Moment hierarchy for the spin-1/2 XXZ model on the bond-decorated trellis lattice, J = (1, 1, 1), Δ = −0.25

Spins 1/2 with Pauli matrices X, Y, Z sit on the infinite trellis lattice with an extra site on every bond. Its 2D cell has seven sites (A1, A2, B1, B2, C1, C2, D), and B2(1,0) is B2 shifted by (1,0) cells. Each cell's ten bonds form three symmetry classes:
class 1, J₁ = 1: A1–B2, A1–B2(1,0), A2–B1, A2–B1(−1,0) (making chains)
class 2, J₂ = 1: A1–C1, A1–C2, A2–C1, A2–C2(−1,0) (making chains)
class 3, J₃ = 1: A1–D, A2–D(0,−1) (making three-site paths)
H = Σ J (XᵢXⱼ + YᵢYⱼ + Δ ZᵢZⱼ) counts each bond once, with Δ = −0.25. Bound the ground-state energy per site, e.

Bounds and proved ranges are rounded outwards (lower ends down, upper ends up). Gaps and percentages come from the printed numbers.

Let t₁, t₂, t₃ be the means of ⟨XX + YY⟩ over each class and z₁, z₂, z₃ those of ⟨ZZ⟩ over each class. Then e = (4/7)t₁ + (4/7)t₂ + (2/7)t₃ − (1/7)z₁ − (1/7)z₂ − (1/14)z₃. Averaged over spin rotations about z, a bond has ⟨XX⟩ = ⟨YY⟩ = t/2. One bond splits into blocks with ZZ = −1 and 1, with levels −1.75, 2.25, −0.25. Term by term, e ≥ −(10/7) × 1.75 = −2.5000.

Any state bounds e from above. These repeat a unit along the given cell vectors, perhaps with commuting or disjoint gates on top, so that interval arithmetic can evaluate them on the infinite lattice.
optimized unit | repeated by | e ≤
seven unentangled spins | (1,0) (0,1) | −1.4285
seven spins with 10 commuting gates exp(−iθSᶻSᶻ), one a bond, in local axes | (1,0) (0,1) | −1.5103
two 14-site clusters | (2,0) (0,2) | −1.4970
two 14-site clusters joined by six 4-site gates | (2,0) (0,2) | −1.5202

The matrix ⟨P†Q⟩ over any list of operators is positive semidefinite in every state. A ground state averaged over symmetries keeps its energy, so entries can be equated under translations and 4 point operations, and many vanish or coincide by spin symmetries and time reversal. Optimizing over the remaining entries, or moments, is a semidefinite program, whose dual certificate is verified in interval arithmetic. Lists are centred on A1, B1, C1 and D, with 1 included, and reach is the sum of an operator's sites' distances from the centre, in bonds. For example, with A1, B2, C1, D as sites 0 to 3, the matrix's real part includes
P \ Q | X₀ | X₁ | X₂ | iZ₀Y₂ | iZ₀Y₃
X₀ | 1 | (1/2)t₁ | (1/2)t₂ | (1/2)t₂ | (1/2)t₃
X₁ | (1/2)t₁ | 1 | ⟨X₁X₂⟩ | 0 | 0
X₂ | (1/2)t₂ | ⟨X₁X₂⟩ | 1 | −z₂ | 0
iZ₀Y₂ | (1/2)t₂ | 0 | −z₂ | 1 | ⟨Y₂Y₃⟩
iZ₀Y₃ | (1/2)t₃ | 0 | 0 | ⟨Y₂Y₃⟩ | 1

rung | operators added (how many at each centre) | moments | e ≥ | relative gap to −1.5202 | seconds
1 | X, Y, Z to reach 1 (18+9+9+9); H's own bond strings to reach 1 (15+6+6+6) | 24 | −1.6429 | 8.1% | <0.1
2 | X, Y, Z to reach 2 (33+33+33+33); H's own bond strings to reach 3 (30+30+30+30) | 277 | −1.6429 | 8.1% | <0.1
3 | other Pauli strings on bonds to reach 1 (30+12+12+12) | 277 | −1.6227 | 6.7% | <0.1
4 | products of spins two steps apart to reach 2 (135+81+81+81) | 924 | −1.5748 | 3.6% | 0.4
5 | three-spin products to reach 2 (270+27+27+27) | 924 | −1.5739 | 3.5% | 0.7
6 | X, Y, Z to reach 4 (114+120+111+129); other Pauli strings on bonds to reach 3 (60+60+60+60); three-spin products to reach 3 (405+243+243+243) | 4116 | −1.5463 | 1.7% | 18
Three-spin products live on connected triples.

Starting from rung 5's −1.5739, each group of operators is either dropped or extended by one shell, and the extensions' gains were used to choose rung 6:
operators | e ≥ if dropped | next reach (how many) | moments | e ≥ if extended
X, Y, Z | −1.5739 | 3 (84+54+51+57) | 1814 | −1.5575
H's own bond strings | −1.5743 | 5 (90+54+54+54) | 1894 | −1.5712
other Pauli strings on bonds | −1.5739 | 3 (60+60+60+60) | 1457 | −1.5718
products of spins two steps apart | −1.6109 | not run | – | –
three-spin products | −1.5748 | 3 (405+243+243+243) | 1457 | −1.5701
Dropping products of spins two steps apart costs most, 0.037 or 69% of that rung's gap. Of the extensions that were run, that of X, Y, Z gains most, 0.0164 or 31% of that rung's gap. Adding other Pauli strings on bonds gained 0.0202 at first, but none of that is lost by dropping them now.

Rung 6 raises the −2.5000 found by hand to −1.5463, with a separate certificate that isn't printed. So −1.5463 ≤ e ≤ −1.5202, which is 0.0917 to 0.1178 below the unentangled state's −1.4285. Quantum Monte Carlo on 896 sites at temperature 1/10 gives an uncertified −1.5292 ± 0.0004, 66% of the way from the lower bound to the upper. Minimizing and maximizing a mean under rung 5 and e ≤ −1.5202 bounds it too.
symmetry-averaged mean | rung 6, uncertified | best trial state | proved range
t₁ | −1.123 | −1.100 | −1.252 to −0.953
t₂ | −1.124 | −1.107 | −1.252 to −0.953
t₃ | −1.122 | −1.092 | not run
z₁ | −0.165 | −0.149 | not run
z₂ | −0.165 | −0.150 | not run
z₃ | −0.164 | −0.146 | −0.402 to 0.095
XX on A1–A2 (2 steps) | 0.456 | not run | 0.274 to 0.585
XX on A1–A1(1,0) (2 steps) | 0.454 | not run | 0.285 to 0.590
XX on A1–B1 (3 steps) | −0.467 | not run | −0.680 to −0.117
XX on A1–C1(1,0) (3 steps) | −0.466 | not run | not run
XX on A1–A2(1,1) (4 steps) | 0.441 | not run | not run

At other values of Δ, rung 5 and a state with commuting gates, its repeating unit and angles chosen afresh for each row, give these bounds, beside some of the rung's uncertified means:
Δ | e ≥ | e ≤ | relative gap | z₁ | z₂ | z₃ | XX on A1–A2
−0.85 | −1.4515 | −1.4318 | 1.4% | −0.11 | −0.11 | −0.11 | 0.54
−0.65 | −1.4868 | −1.4465 | 2.8% | −0.13 | −0.13 | −0.13 | 0.52
−0.45 | −1.5276 | −1.4730 | 3.7% | −0.15 | −0.15 | −0.15 | 0.50
−0.05 | −1.6253 | −1.5569 | 4.4% | −0.19 | −0.19 | −0.19 | 0.46
0.15 | −1.6814 | −1.6112 | 4.4% | −0.20 | −0.20 | −0.20 | 0.43
0.55 | −1.8075 | −1.7360 | 4.1% | −0.24 | −0.24 | −0.24 | 0.38